NH₂⁸⁺ as an isosceles triangle with an apex of 90°: a lower bound from the local energy of a combination of Slater functions

An electron moves around these fixed nuclei, with positions (x, y, z) in bohr:
  1: charge 7 at (−0.001, 0, 0)
  2: charge 1 at (0.14, 0.141, 0)
  3: charge 1 at (0.14, −0.141, 0)
E is the ground-state energy. In atomic units, without the constant repulsion between the nuclei, H = −∇²/2 + V, where V is the sum over the nuclei of −(charge)/(distance from the nucleus). Write Δ for ∇².
A variational calculation with many Gaussians gives E ≈ −33.366 (computed). The task is to prove a lower bound without a basis set.

Terms that are alike share a coefficient, and are written as sums:
  Σ is over all the nuclei
  Σ_A is over nucleus 1
  Σ_B is over nuclei 2 and 3
  Σ_K is over the pairs (1, 2) and (1, 3), 0.20 apart
  Σ_L is over the pair (2, 3), 0.28 apart
  Σ_T is over the triple (1, 2, 3)
Inside a sum, a, b and d are the electron's distances from the first, second and third nucleus. So |∇a| = 1 and Δa = 2/a, and c = ∇a·∇b is the cosine of the angle between the directions to the two nuclei. Also r² = x² + y² + z².

For a positive function P, which may have cusps but no kink across a surface, the local energy of φ = P is
  W = Hφ/φ = V − ΔP/(2P).
For any state ψ, integration by parts gives ⟨ψ|H − W|ψ⟩ = ∫|∇ψ − ψ∇φ/φ|²/2 ≥ 0, so E ≥ inf W (Barta's inequality). If P is a linear combination of fixed functions, W ≥ a given bound is one linear constraint on the coefficients for each point, so the best bound comes from linear programs, and needs no integrals. Only a few constraints are active. Adding a multiple of f to P changes W at the rate ((V − W)f − Δf/2)/P. The sum of these rates, weighted by the active constraints' Lagrange multipliers, is the rate at which the best bound starts to change, so it gives the coefficient's sign. The exception is an f that outgrows P far away, as a negative coefficient would then make P negative. Limits are for ε → 0⁺. Where W diverges, the constraint is that its leading coefficient is not negative, and the rates are those of that coefficient. The rates use the printed coefficients. Multipliers and optimized values are only computed. The multipliers add up to 1, apart from those where W diverges, and negligible ones are left out. “Proved” means that P > 0 and W ≥ the bound were verified for all configurations by interval arithmetic on boxes, with 1/r as a coordinate far away, and with each pole bounded through its coefficient. Proved bounds are rounded down, and the gaps and their percentages come from the bounds and E as printed.

Far away, W tends to −k²/2 if P falls off as exp(−kr), so the bound can only approach E if k ≤ √(−2E) ≈ 8.17. Start with equal orbitals on all the nuclei, P = Σ(exp(−7.8a)). At a nucleus, W has a pole with coefficient 7.8/P minus the charge. For one nucleus of each kind:
  nucleus 1: P ≈ 1.422, coefficient −1.515
  nucleus 2: P ≈ 1.322, coefficient 4.900
A negative pole leaves W unbounded below, so this gives no bound.

Each new term comes from a scan of simple ones, with exponents and constants sized from the variational calculation. Every candidate in turn is added, with all the coefficients roughly optimized, and is set aside if that fails or makes them very large. One of the rest is picked by how close its bound comes to the computed E, with a penalty for a long formula. The other candidates shown are sampled afterwards, favouring those that gain, but leaving out any that beat it or nearly tie. Pairs of the candidates shown are tried too, though some may be skipped. A pair is kept only if it looks clearly better than those tried that include the term picked and have no tiny coefficient. The search also tries dropping a term that it added earlier. These tries are reported only when they are adopted.

Round 1. About 80 candidates are tried for a term βf, including these:
  f = Σ_K(exp(−7.8a)/(0.2 + b)), Δf = Σ_K((−15.6/(a(0.2 + b)) + 60.84/(0.2 + b) − 2/(b(0.2 + b)²) + 15.6c/(0.2 + b)² + 2/(0.2 + b)³) exp(−7.8a)).
  f = z² exp(−7.8√(0.03 + r²))/(0.03 + r²), Δf = (2/(0.03 + r²) − 54.6z²/((0.03 + r²)√(0.03 + r²)) − 14z²/(0.03 + r²)² + 60.84r²z²/(0.03 + r²)² + 39r²z²/((0.03 + r²)²√(0.03 + r²)) + 8r²z²/(0.03 + r²)³) exp(−7.8√(0.03 + r²)).
  f = Σ_L(ab exp(−7.5a − 7.5b)), Δf = Σ_L((2a/b + 2b/a − 15a(2 + c) − 15b(2 + c) + 2c + 112.5ab(1 + c)) exp(−7.5a − 7.5b)).
  f = z² exp(−7.8√(0.1 + r²))/(0.1 + r²), Δf = (2/(0.1 + r²) − 54.6z²/((0.1 + r²)√(0.1 + r²)) − 14z²/(0.1 + r²)² + 60.84r²z²/(0.1 + r²)² + 39r²z²/((0.1 + r²)²√(0.1 + r²)) + 8r²z²/(0.1 + r²)³) exp(−7.8√(0.1 + r²)).
  f = Σ_A(exp(−7.8a)), Δf = Σ_A((60.84 − 15.6/a) exp(−7.8a)).
  f = y² exp(−15√(0.03 + r²)), Δf = (2 + 225r²y²/(0.03 + r²) + 15r²y²/((0.03 + r²)√(0.03 + r²)) − 105y²/√(0.03 + r²)) exp(−15√(0.03 + r²)).
  f = Σ_K(exp(−7.8a)/(0.5 + b)), Δf = Σ_K((−15.6/(a(0.5 + b)) + 60.84/(0.5 + b) − 2/(b(0.5 + b)²) + 15.6c/(0.5 + b)² + 2/(0.5 + b)³) exp(−7.8a)).
With all the coefficients optimized again:
  f | best β | bound
  Σ_K(exp(−7.8a)/(0.2 + b)) | 1.2 | −42
  z² exp(−7.8√(0.03 + r²))/(0.03 + r²) | no bound
  Σ_L(ab exp(−7.5a − 7.5b)) | −150 | −83
  z² exp(−7.8√(0.1 + r²))/(0.1 + r²) | no bound
  Σ_A(exp(−7.8a)) | 13 | −39
  y² exp(−15√(0.03 + r²)) | no bound
  Σ_K(exp(−7.8a)/(0.5 + b)) | 2.7 | −38
Keep Σ_K(exp(−7.8a)/(0.5 + b)), so that P = Σ(exp(−7.8a)) + β Σ_K(exp(−7.8a)/(0.5 + b)).
With β = 3, E ≥ −38.3 is proved, which leaves a gap of 4.9 to the computed E.
At the optimum, the active constraint is:
  (1) (−0.19, 0, 0), 0.19 from nucleus 1: multiplier 1

Round 2. About 80 candidates are tried for a term γf, including these:
  f = Σ_K(exp(−7.8b)/(0.2 + a)), Δf = Σ_K((−15.6/(b(0.2 + a)) + 60.84/(0.2 + a) − 2/(a(0.2 + a)²) + 15.6c/(0.2 + a)² + 2/(0.2 + a)³) exp(−7.8b)).
  f = Σ_L(exp(−7.8b)/(0.2 + a) + exp(−7.8a)/(0.2 + b)), Δf = Σ_L((−15.6/(a(0.2 + b)) + 60.84/(0.2 + b) − 2/(b(0.2 + b)²) + 15.6c/(0.2 + b)² + 2/(0.2 + b)³) exp(−7.8a) + (−15.6/(b(0.2 + a)) + 60.84/(0.2 + a) − 2/(a(0.2 + a)²) + 15.6c/(0.2 + a)² + 2/(0.2 + a)³) exp(−7.8b)).
  f = Σ_L(ab exp(−3.9a − 3.9b)), Δf = Σ_L((2a/b + 2b/a − 7.8a(2 + c) − 7.8b(2 + c) + 2c + 30.42ab(1 + c)) exp(−3.9a − 3.9b)). It outgrows P far away, so γ ≥ 0.
  f = Σ_K(exp(−3.9a − 7.8b)), Δf = Σ_K((−7.8/a − 15.6/b + 15.21(5 + 4c)) exp(−3.9a − 7.8b)).
  f = Σ_L(exp(−3.9a − 7.8b) + exp(−7.8a − 3.9b)), Δf = Σ_L((−7.8/a − 15.6/b + 15.21(5 + 4c)) exp(−3.9a − 7.8b) + (−15.6/a − 7.8/b + 15.21(5 + 4c)) exp(−7.8a − 3.9b)).
  f = Σ_L(exp(−7.8b)/(0.5 + a) + exp(−7.8a)/(0.5 + b)), Δf = Σ_L((−15.6/(a(0.5 + b)) + 60.84/(0.5 + b) − 2/(b(0.5 + b)²) + 15.6c/(0.5 + b)² + 2/(0.5 + b)³) exp(−7.8a) + (−15.6/(b(0.5 + a)) + 60.84/(0.5 + a) − 2/(a(0.5 + a)²) + 15.6c/(0.5 + a)² + 2/(0.5 + a)³) exp(−7.8b)).
One more from the sample is left out, because its weighted sum of rates is unreliable.
With all the coefficients optimized again:
  f | rate at (1) | best γ | bound
  Σ_K(exp(−7.8b)/(0.2 + a)) | −3.9 | −0.28 | −36.2
  Σ_L(exp(−7.8b)/(0.2 + a) + exp(−7.8a)/(0.2 + b)) | −2.3 | −0.12 | −37.9
  Σ_L(ab exp(−3.9a − 3.9b)) | 0.030 | 56 | −37.8
  Σ_K(exp(−3.9a − 7.8b)) | −0.84 | −1.5 | −36.6
  Σ_L(exp(−3.9a − 7.8b) + exp(−7.8a − 3.9b)) | −0.47 | −0.48 | −38.0
  Σ_L(exp(−7.8b)/(0.5 + a) + exp(−7.8a)/(0.5 + b)) | −1.3 | −0.28 | −37.7
Keep Σ_K(exp(−7.8b)/(0.2 + a)), so that P = Σ(exp(−7.8a)) + β Σ_K(exp(−7.8a)/(0.5 + b)) + γ Σ_K(exp(−7.8b)/(0.2 + a)).
With γ = −0.28 and β = 1.3, E ≥ −36.3 is proved, which leaves a gap of 2.9.
At the optimum, the active constraints are:
  (1) (−0.24, 0, 0), 0.24 from nucleus 1: multiplier 0.81
  (2) (0.09, 0.07, 0), 0.087 from nucleus 2: multiplier 0.11
  (3) (0.14, 0, 0), 0.14 from nuclei 1, 2 and 3: multiplier 0.08

Round 3. So far k = 7.8. Try other values in P = Σ(exp(−ka)) + β Σ_K(exp(−ka)/(0.5 + b)) + γ Σ_K(exp(−kb)/(0.2 + a)), optimizing the coefficients for each:
  k = 5.8: no bound
  k = 6.5: no bound
  k = 7.1: −35.13
  k = 7.6: −35.57
  k = 7.8: −36.23
  k = 8.1: −37.43
Keep k = 7.1, so that P = Σ(exp(−7.1a)) + β Σ_K(exp(−7.1a)/(0.5 + b)) + γ Σ_K(exp(−7.1b)/(0.2 + a)).
With γ = −0.432 and β = 4.3, E ≥ −35.14 is proved, which leaves a gap of 1.8.
At the optimum, the active constraints are:
  (1) (−0.1, 0, 0), 0.099 from nucleus 1: multiplier 0.98
  (2) (0.141, 0.132, 0), 0.0091 from nucleus 2: multiplier 0.02
  (3) (ε − 0.001, 0, 0), on nucleus 1: the coefficient of 1/ε in W, multiplier 5.6

Round 4. About 70 candidates are tried for a term δf, including these:
  f = exp(−7.1√(0.1 + r²)), Δf = (50.41r²/(0.1 + r²) + 7.1r²/((0.1 + r²)√(0.1 + r²)) − 21.3/√(0.1 + r²)) exp(−7.1√(0.1 + r²)).
  f = Σ_K((a² − b²) exp(−15a)), Δf = Σ_K((−90a + 30b²/a + 225a² − 225b² + 60bc) exp(−15a)).
  f = Σ_K((a − b)² exp(−3.55a − 3.55b)), Δf = Σ_K((4(a − b)/a − 7.1(a − b)²/a − 4(a − b)/b − 7.1(a − b)²/b + 4(1 − c) + 25.205(1 + c)(a − b)²) exp(−3.55a − 3.55b)).
  f = exp(−15√(0.1 + r²)), Δf = (225r²/(0.1 + r²) + 15r²/((0.1 + r²)√(0.1 + r²)) − 45/√(0.1 + r²)) exp(−15√(0.1 + r²)).
  f = y² exp(−7.1√(0.03 + r²))/(0.03 + r²), Δf = (2/(0.03 + r²) − 49.7y²/((0.03 + r²)√(0.03 + r²)) − 14y²/(0.03 + r²)² + 50.41r²y²/(0.03 + r²)² + 35.5r²y²/((0.03 + r²)²√(0.03 + r²)) + 8r²y²/(0.03 + r²)³) exp(−7.1√(0.03 + r²)).
  f = Σ_L(exp(−10a − 10b)), Δf = Σ_L((−20/a − 20/b + 200 + 200c) exp(−10a − 10b)).
With all the coefficients optimized again:
  f | rates at (1), (2), (3) | weighted sum | best δ | bound
  exp(−7.1√(0.1 + r²)) | −0.23, −1.9, −0.058 | −0.59 | −0.92 | −34.81
  Σ_K((a² − b²) exp(−15a)) | −0.31, 0.091, −0.050 | −0.58 | −1.2 | −34.59
  Σ_K((a − b)² exp(−3.55a − 3.55b)) | 0.13, 6.0, 0.020 | 0.36 | 0.94 | −34.83
  exp(−15√(0.1 + r²)) | 0.015, −0.095, −0.0048 | −0.014 | −4.1 | −35.11
  y² exp(−7.1√(0.03 + r²))/(0.03 + r²) | −1.0, −0.64, 0 | −0.99 | −0.28 | −34.86
  Σ_L(exp(−10a − 10b)) | −0.078, 17, −0.010 | 0.21 | 0.48 | −35.08
Keep Σ_K((a² − b²) exp(−15a)), so that P = Σ(exp(−7.1a)) + β Σ_K(exp(−7.1a)/(0.5 + b)) + γ Σ_K(exp(−7.1b)/(0.2 + a)) + δ Σ_K((a² − b²) exp(−15a)).
With δ = −2, γ = −0.35 and β = 2.6, E ≥ −34.63 is proved, which leaves a gap of 1.3.
At the optimum, the active constraints are:
  (1) (0.18, 0, 0), 0.15 from nuclei 2 and 3: multiplier 0.57
  (2) (−0.13, 0, 0), 0.13 from nucleus 1: multiplier 0.43

Round 5. About 70 candidates are tried for a term ηf, including these:
  f = Σ_L(exp(−7.1a − 3.55b) + exp(−3.55a − 7.1b)), Δf = Σ_L((−14.2/a − 7.1/b + 12.6025(5 + 4c)) exp(−7.1a − 3.55b) + (−7.1/a − 14.2/b + 12.6025(5 + 4c)) exp(−3.55a − 7.1b)).
  f = Σ_A(a² exp(−15a)), Δf = Σ_A((6 − 90a + 225a²) exp(−15a)).
  f = Σ_L((a + b)² exp(−3.55a − 3.55b)), Δf = Σ_L((4(a + b)/a − 7.1(a + b)²/a + 4(a + b)/b − 7.1(a + b)²/b + 4(1 + c) − 28.4(1 + c)(a + b) + 25.205(1 + c)(a + b)²) exp(−3.55a − 3.55b)). It outgrows P far away, so η ≥ 0.
  f = Σ_K(exp(−3.55a − 7.1b)), Δf = Σ_K((−7.1/a − 14.2/b + 12.6025(5 + 4c)) exp(−3.55a − 7.1b)).
  f = Σ_K(exp(−3.55a − 3.55b)), Δf = Σ_K((−7.1/a − 7.1/b + 25.205(1 + c)) exp(−3.55a − 3.55b)).
With all the coefficients optimized again:
  f | rates at (1), (2) | weighted sum | best η | bound
  Σ_L(exp(−7.1a − 3.55b) + exp(−3.55a − 7.1b)) | 7.4, −0.96 | 3.8 | 0.10 | −34.40
  Σ_A(a² exp(−15a)) | 0.023, 0.024 | 0.023 | 25 | −34.27
  Σ_L((a + b)² exp(−3.55a − 3.55b)) | −0.72, −0.23 | −0.51 | no gain (meaning under about 1% of what is left to gain)
  Σ_K(exp(−3.55a − 7.1b)) | 1.7, −1.4 | 0.37 | 1.1 | −34.31
  Σ_K(exp(−3.55a − 3.55b)) | 2.5, −1.5 | 0.78 | 0.38 | −34.44
Keep Σ_A(a² exp(−15a)), so that P = Σ(exp(−7.1a)) + β Σ_K(exp(−7.1a)/(0.5 + b)) + γ Σ_K(exp(−7.1b)/(0.2 + a)) + δ Σ_K((a² − b²) exp(−15a)) + η Σ_A(a² exp(−15a)).
With η = 25, δ = −4, γ = −0.34 and β = 3.1, E ≥ −34.28 is proved, which leaves a gap of 0.91.
At the optimum, the active constraints are:
  (1) (0.2, 0, 0), 0.15 from nuclei 2 and 3: multiplier 0.72
  (2) (−0.02, 0, 0.07), 0.073 from nucleus 1: multiplier 0.28

Round 6. About 70 candidates are tried for a term ζf, including these:
  f = Σ_B(exp(−15a)), Δf = Σ_B((225 − 30/a) exp(−15a)).
  f = Σ_L(ab exp(−10a − 10b)), Δf = Σ_L((2a/b + 2b/a − 20a(2 + c) − 20b(2 + c) + 2c + 200ab(1 + c)) exp(−10a − 10b)).
  f = Σ_K(exp(−3.55a − 3.55b)/(a + b)), Δf = Σ_K((−7.1/(a(a + b)) − 7.1/(b(a + b)) + 25.205(1 + c)/(a + b) − 2/(a(a + b)²) − 2/(b(a + b)²) + 14.2(1 + c)/(a + b)² + 4(1 + c)/(a + b)³) exp(−3.55a − 3.55b)).
  f = Σ_L(exp(−7.1a − 3.55b) + exp(−3.55a − 7.1b)).
  f = Σ_A(a exp(−20a)), Δf = Σ_A((2/a − 80 + 400a) exp(−20a)).
  f = Σ_L(exp(−3.55a − 3.55b)), Δf = Σ_L((−7.1/a − 7.1/b + 25.205(1 + c)) exp(−3.55a − 3.55b)).
  f = Σ_B(exp(−20a)), Δf = Σ_B((400 − 40/a) exp(−20a)).
With all the coefficients optimized again:
  f | rates at (1), (2) | weighted sum | best ζ | bound
  Σ_B(exp(−15a)) | −2.1, −1.4 | −1.9 | −0.085 | −34.12
  Σ_L(ab exp(−10a − 10b)) | 0.029, −0.0038 | 0.020 | 17 | −33.96
  Σ_K(exp(−3.55a − 3.55b)/(a + b)) | −4.8, −13 | −7.1 | −0.042 | −34.01
  Σ_L(exp(−7.1a − 3.55b) + exp(−3.55a − 7.1b)) | 6.1, −1.9 | 3.9 | 0.17 | −33.90
  Σ_A(a exp(−20a)) | −0.053, 0.27 | 0.037 | 0.95 | −34.25
  Σ_L(exp(−3.55a − 3.55b)) | 3.7, −1.9 | 2.1 | 0.28 | −33.87
  Σ_B(exp(−20a)) | −2.9, −0.71 | −2.3 | −0.057 | −34.15
Keep Σ_L(exp(−3.55a − 3.55b)), so that P = Σ(exp(−7.1a)) + β Σ_K(exp(−7.1a)/(0.5 + b)) + γ Σ_K(exp(−7.1b)/(0.2 + a)) + δ Σ_K((a² − b²) exp(−15a)) + η Σ_A(a² exp(−15a)) + ζ Σ_L(exp(−3.55a − 3.55b)).
With ζ = 0.3, η = 30, δ = −5, γ = −0.425 and β = 3.57, E ≥ −33.88 is proved, which leaves a gap of 0.51.
At the optimum, the active constraints are:
  (1) (0.12, 0, 0.19), 0.23 from nucleus 1: multiplier 0.48
  (2) (−0.02, 0, 0.08), 0.082 from nucleus 1: multiplier 0.41
  (3) (0.09, 0.16, 0), 0.053 from nucleus 2: multiplier 0.11

Round 7. About 70 candidates are tried for a term κf, including these:
  f = Σ_K(exp(−7.5a − 7.5b)), Δf = Σ_K((−15/a − 15/b + 112.5(1 + c)) exp(−7.5a − 7.5b)).
  f = Σ_B(a³ exp(−7.1a)), Δf = Σ_B((12a − 56.8a² + 50.41a³) exp(−7.1a)). It outgrows P far away, so κ ≥ 0.
  f = Σ_K(exp(−3.55a − 3.55b)/(a + b)).
  f = Σ_A(a² exp(−7.1a)), Δf = Σ_A((6 − 42.6a + 50.41a²) exp(−7.1a)). It outgrows P far away, so κ ≥ 0.
  f = Σ_T(abd exp(−2.4a − 2.4b − 2.4d)).
  f = exp(−7.1√(0.1 + r²)).
  f = exp(−15√(0.1 + r²)).
With all the coefficients optimized again:
  f | rates at (1), (2), (3) | weighted sum | best κ | bound
  Σ_K(exp(−7.5a − 7.5b)) | −0.89, −0.66, 5.0 | −0.15 | −0.56 | −33.82
  Σ_B(a³ exp(−7.1a)) | −0.039, −0.059, −0.074 | −0.051 | no gain
  Σ_K(exp(−3.55a − 3.55b)/(a + b)) | −6.3, −12, 48 | −2.7 | −0.0052 | −33.86
  Σ_A(a² exp(−7.1a)) | 0.021, −0.17, −0.067 | −0.067 | no gain
  Σ_T(abd exp(−2.4a − 2.4b − 2.4d)) | −0.014, −0.034, −0.073 | −0.029 | no gain
  exp(−7.1√(0.1 + r²)) | 0.29, −0.48, −0.13 | −0.072 | −0.29 | −33.85
  exp(−15√(0.1 + r²)) | 0.011, 0.00022, 0.0023 | 0.0056 | 12 | −33.83
Keep Σ_K(exp(−7.5a − 7.5b)), so that P = Σ(exp(−7.1a)) + β Σ_K(exp(−7.1a)/(0.5 + b)) + γ Σ_K(exp(−7.1b)/(0.2 + a)) + δ Σ_K((a² − b²) exp(−15a)) + η Σ_A(a² exp(−15a)) + ζ Σ_L(exp(−3.55a − 3.55b)) + κ Σ_K(exp(−7.5a − 7.5b)).
With κ = −0.6, ζ = 0.15, η = 36, δ = −5.6, γ = −0.36 and β = 4.3, E ≥ −33.84 is proved, which leaves a gap of 0.47.
At the optimum, the active constraints are:
  (1) (0.02, 0, 0.25), 0.25 from nucleus 1: multiplier 0.62
  (2) (−0.013, 0, 0.074), 0.075 from nucleus 1: multiplier 0.31
  (3) (0.12, 0.11, 0), 0.037 from nucleus 2: multiplier 0.06
  (4) (0.21, 0, 0), 0.16 from nuclei 2 and 3: multiplier 0.01

Round 8. About 70 candidates are tried for a term νf, including these:
  f = Σ_B(a² exp(−15a)), Δf = Σ_B((6 − 90a + 225a²) exp(−15a)).
  f = Σ_A(a exp(−20a)).
  f = x exp(−7.1√(0.1 + r²))/(0.1 + r²), Δf = (−35.5x/((0.1 + r²)√(0.1 + r²)) − 10x/(0.1 + r²)² + 50.41r²x/(0.1 + r²)² + 35.5r²x/((0.1 + r²)²√(0.1 + r²)) + 8r²x/(0.1 + r²)³) exp(−7.1√(0.1 + r²)).
  f = r² exp(−7.1√(0.1 + r²)), Δf = (6 + 50.41r⁴/(0.1 + r²) + 7.1r⁴/((0.1 + r²)√(0.1 + r²)) − 49.7r²/√(0.1 + r²)) exp(−7.1√(0.1 + r²)). It outgrows P far away, so ν ≥ 0.
  f = exp(−7.1√(0.03 + r²)), Δf = (50.41r²/(0.03 + r²) + 7.1r²/((0.03 + r²)√(0.03 + r²)) − 21.3/√(0.03 + r²)) exp(−7.1√(0.03 + r²)).
One more from the sample is left out, because its weighted sum of rates is unreliable.
With all the coefficients optimized again:
  f | rates at (1), (2), (3), (4) | weighted sum | best ν | bound
  Σ_B(a² exp(−15a)) | 0.00057, −0.018, −0.20, 0.058 | −0.017 | −10 | −33.75
  Σ_A(a exp(−20a)) | −0.046, 0.19, −0.044, −0.043 | 0.027 | 1.1 | −33.80
  x exp(−7.1√(0.1 + r²))/(0.1 + r²) | 0.13, −0.044, 0.45, 1.2 | 0.11 | no gain
  r² exp(−7.1√(0.1 + r²)) | 0.00042, −0.039, −0.042, −0.023 | −0.015 | no gain
  exp(−7.1√(0.03 + r²)) | 0.53, −0.66, −0.57, 0.19 | 0.092 | 1.7 | −33.76
Keep Σ_B(a² exp(−15a)), so that P = Σ(exp(−7.1a)) + β Σ_K(exp(−7.1a)/(0.5 + b)) + γ Σ_K(exp(−7.1b)/(0.2 + a)) + δ Σ_K((a² − b²) exp(−15a)) + η Σ_A(a² exp(−15a)) + ζ Σ_L(exp(−3.55a − 3.55b)) + κ Σ_K(exp(−7.5a − 7.5b)) + ν Σ_B(a² exp(−15a)).
With ν = −10, κ = −1.2, ζ = 0.34, η = 34, δ = −5.3, γ = −0.33 and β = 4.78, E ≥ −33.76 is proved, which leaves a gap of 0.39.

In all, P = Σ(exp(−7.1a)) + 4.78 Σ_K(exp(−7.1a)/(0.5 + b)) − 0.33 Σ_K(exp(−7.1b)/(0.2 + a)) − 5.3 Σ_K((a² − b²) exp(−15a)) + 34 Σ_A(a² exp(−15a)) + 0.34 Σ_L(exp(−3.55a − 3.55b)) − 1.2 Σ_K(exp(−7.5a − 7.5b)) − 10 Σ_B(a² exp(−15a))
gives E ≥ −33.76. The gap is 1.2% of the binding energy, −E.